Casimir bounds for Cu₆ as a 6-site fragment of the triangular lattice

All 6 sites are Cu²⁺ (s = 1/2). H = Σ J Sᵢ·Sⱼ over 8 bonds (model values, cm⁻¹):
J = 20 on 1–2, 1–3, 2–3, 2–4, 3–4, 4–5
J = −20 on 3–5, 4–6
Bound E₀, the lowest of its 64 energies, by splitting H into solvable pieces.

Bounds are rounded outwards (lower ones down, upper ones up). Gaps, the slack and its shares come from the printed numbers.

If H is a sum of pieces, E₀ is at least the sum of their lowest eigenvalues. S(A) sums the spins on the sites A, so S(A)² = Σ s(s+1) + 2Σ Sᵢ·Sⱼ. Two such spins of sizes a and b, coupled to c (written a ⊗ b → c), have S(A)·S(B) = [c(c+1) − a(a+1) − b(b+1)]/2.

Minimizing each bond, E₀ ≥ −6×20×(1/2)×(1/2 + 1) − 2×20×(1/2)×(1/2) = −100. That would need S₂·S(1,3,4) = −3×0.75 = −2.25, below its minimum −1.25.

A star is a site with some of its neighbours. A linear program shares the couplings among stars:
  20 S₄·S(2,3,5) ≥ −20×(1/2)×(3/2 + 1) = −25
  10 S₁·S(2,3) ≥ −10×(1/2)×(1 + 1) = −10
  10 S₂·S(1,3) ≥ −10×(1/2)×(1 + 1) = −10
  10 S₃·S(1,2) ≥ −10×(1/2)×(1 + 1) = −10
  −20 S₃·S₅ ≥ −20×(1/2)×(1/2) = −5
  −20 S₄·S₆ ≥ −20×(1/2)×(1/2) = −5
Pairs in several pieces get their full J: 2×10 = 20 on 1–2, 1–3, 2–3. So E₀ ≥ −25 − 10 − 10 − 10 − 5 − 5 = −65. No weights do better: ⟨Sᵢ·Sⱼ⟩ = −0.5 on 1–2, 1–3, 2–3; −0.25 on 2–4, 3–4; 0.25 on 3–5, 4–6; −0.75 on 4–5 obeys all such inequalities at this energy. But it makes S(1,2,3)² = 2.25 + 2×(−3×0.5) = −0.75, below its minimum 0.75.

Adding triangles:
  20 S₄·S(2,3,5) ≥ −20×(1/2)×(3/2 + 1) = −25
  10 S(1,2,3)² ≥ 10×(1/2)×(3/2) = 7.5
  −20 S₃·S₅ ≥ −20×(1/2)×(1/2) = −5
  −20 S₄·S₆ ≥ −20×(1/2)×(1/2) = −5
Subtract the squares' s(s+1) terms, 30×0.75 = 22.5. So E₀ ≥ −25 + 7.5 − 5 − 5 − 22.5 = −50. Bicliques such as S(1,4)·S(2,3) gain nothing.

Any state's mean energy bounds E₀ from above. A collinear state with 2, 3, 5 down frustrates 2–3 and gives −7×5 + 5 = −30. In a coupled state Sᵢ acts as gᵢS(A) (projection theorem), with g = 1 at first. Joining A to B adds the energy K times the product S(A)·S(B), where K = Σ J gᵢgⱼ over the bonds between them:
  Align S(1,4,6) to 3/2: g = 1/3, inner bonds −20×0.25 = −5.
  Align S(2,3,5) to 3/2: g = 1/3, inner bonds 20×0.25 − 20×0.25 = 0.
  S(1,4,6) with S(2,3,5), 3/2 ⊗ 3/2 → 0: product (0 − 3.75 − 3.75)/2 = −3.75, K = 5×20×(1/3)×(1/3) = 100/9, energy −125/3.
So E₀ ≤ −5 − 125/3 = −140/3, with S = 0.

method | certified E₀ | relative gap to −48.4756
8 bonds | ≥ −100.000 | 106%
+ 28 stars | ≥ −65.000 | 34%
+ 3 triangles | ≥ −50.000 | 3.1%
+ 2 bicliques | ≥ −50.000 | 3.1%
+ mixtures of S(A)², S(B)², S(A)·S(B) (<0.1 s) | ≥ −50.000 | 3.1%
SDP, ⟨O†O⟩ ≥ 0 for O linear in the spins (15 moments, <0.1 s) | ≥ −90.001 | 86%
SDP, O quadratic (60 moments, <0.1 s) | ≥ −48.4757 | <0.001%
collinear | ≤ −30.000 | 38%
coupled | ≤ −46.666 | 3.7%
diagonalization (blocks ≤ 9, <0.1 s) | −48.4757 to −48.4756 | 0

Uncertified ⟨Sᵢ·Sⱼ⟩ in the ground state (coupled state in brackets): −0.562 (−0.417) on 1–2, −0.395 (−0.417) on 1–3, 0.240 (0.250) on 2–3, −0.344 (−0.417) on 2–4, −0.419 (−0.417) on 3–4, 0.237 (0.250) on 3–5, −0.458 (−0.417) on 4–5, 0.248 (0.250) on 4–6. The last split's slack, −48.4756 + 50 = 1.5244, divides among its pieces by how far their means in that state (from unrounded correlations) exceed their minima:
piece | mean | minimum | share
10 S(1,2,3)² | 8.165 | 7.5 | 44%
20 S₄·S(2,3,5) | −24.43 | −25 | 37%
−20 S₃·S₅ | −4.74 | −5 | 17%
−20 S₄·S₆ | −4.970 | −5 | 2%

Diagonalization finds S = 0 for the ground state. It puts other total spins, led by 1, above −44.031, so at least 4.4446 cm⁻¹ higher.